Binary alloy on the hcp lattice, with V₁ and V₁′

The infinite hcp lattice consists of the integer points (x, y, z) with x − y ≡ 0 mod 3 for even z and x − y ≡ 1 mod 3 for odd z, with metric R² = x² + xy + y² + 2z². Each site has an occupation n = 0 or 1, and H = Σ V nᵢnⱼ, counting each pair once, with couplings labelled by symmetry class. A solute atom has n = 1, and a host atom n = 0.

class | R² | example | pairs per site
1 | 3 | (0,0,0) to (1,1,0), Δz = 0 | 3
1′ | 3 | (0,0,0) to (1,0,1), Δz = ±1 | 3

Bound the least energy per site E₀ at each concentration θ from 0 to 1/2, for (V₁, V₁′) = (10, 11).

With spatial averages θ = ⟨n⟩ and P = ⟨nᵢnⱼ⟩, the energy per site is E = 3V₁P₁ + 3V₁′P₁′. An inequality that holds in every state of a small cluster can be averaged over all the cluster's symmetry images. That makes it a linear constraint on these moments in any configuration, periodic or not. Below, a, b, c, … are the values on a cluster's sites, in order, and brackets give the classes of their pairs. Coexisting domains of two structures attain the chord between their points (θ, E). Kanamori's method proves a chord to be E₀ by writing E minus the chord as a sum of nonnegative terms.

For (10, 11), E = 30P₁ + 33P₁′. A search of periodic cells suggests these structures, with moments (θ, P₁, P₁′):
I: the pure host; (0, 0, 0); E = 0
II: solute atoms only at (0,0,0), (0,2,1), with periods (0,0,2), (2,2,0), (−2,4,0) (8-site cell, D0₁₉ order); (1/4, 0, 0); E = 0
III: solute atoms only where 2x − 5y ≡ 0, 3, 11, 14, 15, 23 mod 24 (16-site cell, space group Cmcm); (3/8, 1/6, 0); E = 5
IV: solute atoms only at (0,0,0), (3,0,0), (2,2,0), (1,4,0), (1,0,1), (4,0,1), (5,1,1), (0,2,1), with periods (0,0,2), (3,3,0), (−3,6,0) (18-site cell, space group Cmcm); (4/9, 5/27, 2/27); E = 8
V: solute atoms only where x + y ≡ 0 mod 2 (4-site cell, B19 order); (1/2, 1/6, 1/6); E = 21/2

Chord I–II is exact, as E = 30P₁ + 33P₁′ ≥ 0.
On the regular tetrahedron a (2,−1,0), b (0,0,0), c (1,1,0), d (1,0,1) [ab, ac, bc in class 1; ad, bd, cd in 1′], the integer N = a+b+c+d has ⟨N⟩ = 4θ and ⟨N²⟩ = 4θ + 6P₁ + 6P₁′, so (N−1)(N−2) ≥ 0 gives L₁ = 1 − 4θ + 3P₁ + 3P₁′ ≥ 0.
Chord II–III is exact, as E − (40θ − 10) = 10L₁ + 3P₁′ ≥ 0.
On the 13-site cluster a (2,−1,0), b (0,0,0), c (3,0,0), d (1,1,0), e (−1,2,0), f (2,2,0), g (0,3,0), k (3,−1,1), l (1,0,1), m (−1,1,1), o (2,1,1), p (0,2,1), r (1,3,1), add these lines, whose means follow the arrows:
  −2(k + m + r) − 3(a + b + c + e + f + g) − 4(d + l + o + p) → −40θ
  2(ab + cf + eg) + ad + bd + cd + de + df + dg + kl + ko + lm + mp + or + pr → 18P₁
  3(al + bl + co + ep + fo + gp) + 2(ak + bm + ck + dl + do + dp + em + fr + gr) → 36P₁′
Over 2¹³ states the least sum is −12, so L₂ = 6 − 20θ + 9P₁ + 18P₁′ ≥ 0.
On a cluster of 13 sites, optimized weights (not listed), checked on all 2¹³ states, give L₃ = 15 − 49θ + 21P₁ + 39P₁′ ≥ 0.
Chord III–IV is not proved: E − ((216/5)θ − 841/75) = (667/75)L₁ + (3/25)L₂ + (8/75)L₃ ≥ 0 falls 1/75 short, at moments (2/5, 8/45, 1/45) for which no structure was found.
On (0,0,0), (1,1,0), (1,0,1) [ab in 1; ac, bc in 1′], (a+b+c−1)(a+b+c−2) ≥ 0 gives L₄ = 1 − 3θ + P₁ + 2P₁′ ≥ 0.
Chord IV–V is exact, as E − (45θ − 12) = 9L₁ + 3L₄ ≥ 0.

The formation energies E − 63θ are −63/4 (II), −149/8 (III), −20 (IV) and −21 (V). A linear program at fixed θ also bounds E₀, starting from the range that the one-site moment leaves each term alone (Fréchet's inequalities). The table gives its bound at the θ of II, III, IV and V as larger clusters are admitted, and the worst gap there, relative to the 21/4 by which V beats a random arrangement with the same θ, which has E = 63/4.

θ | 1/4 | 3/8 | 4/9 | 1/2 | gap
each term alone (Fréchet) | 0 | 0 | 0 | 0 | 200%
plus L on ≤ 3 sites | 0 | 33/16 | 11/2 | 33/4 | 56%
plus L on ≤ 4 sites | 0 | 5 | 8 | 21/2 | 0
plus L on ≤ 13 sites | 0 | 5 | 8 | 21/2 | 0

The searches whose results were kept took 1 s.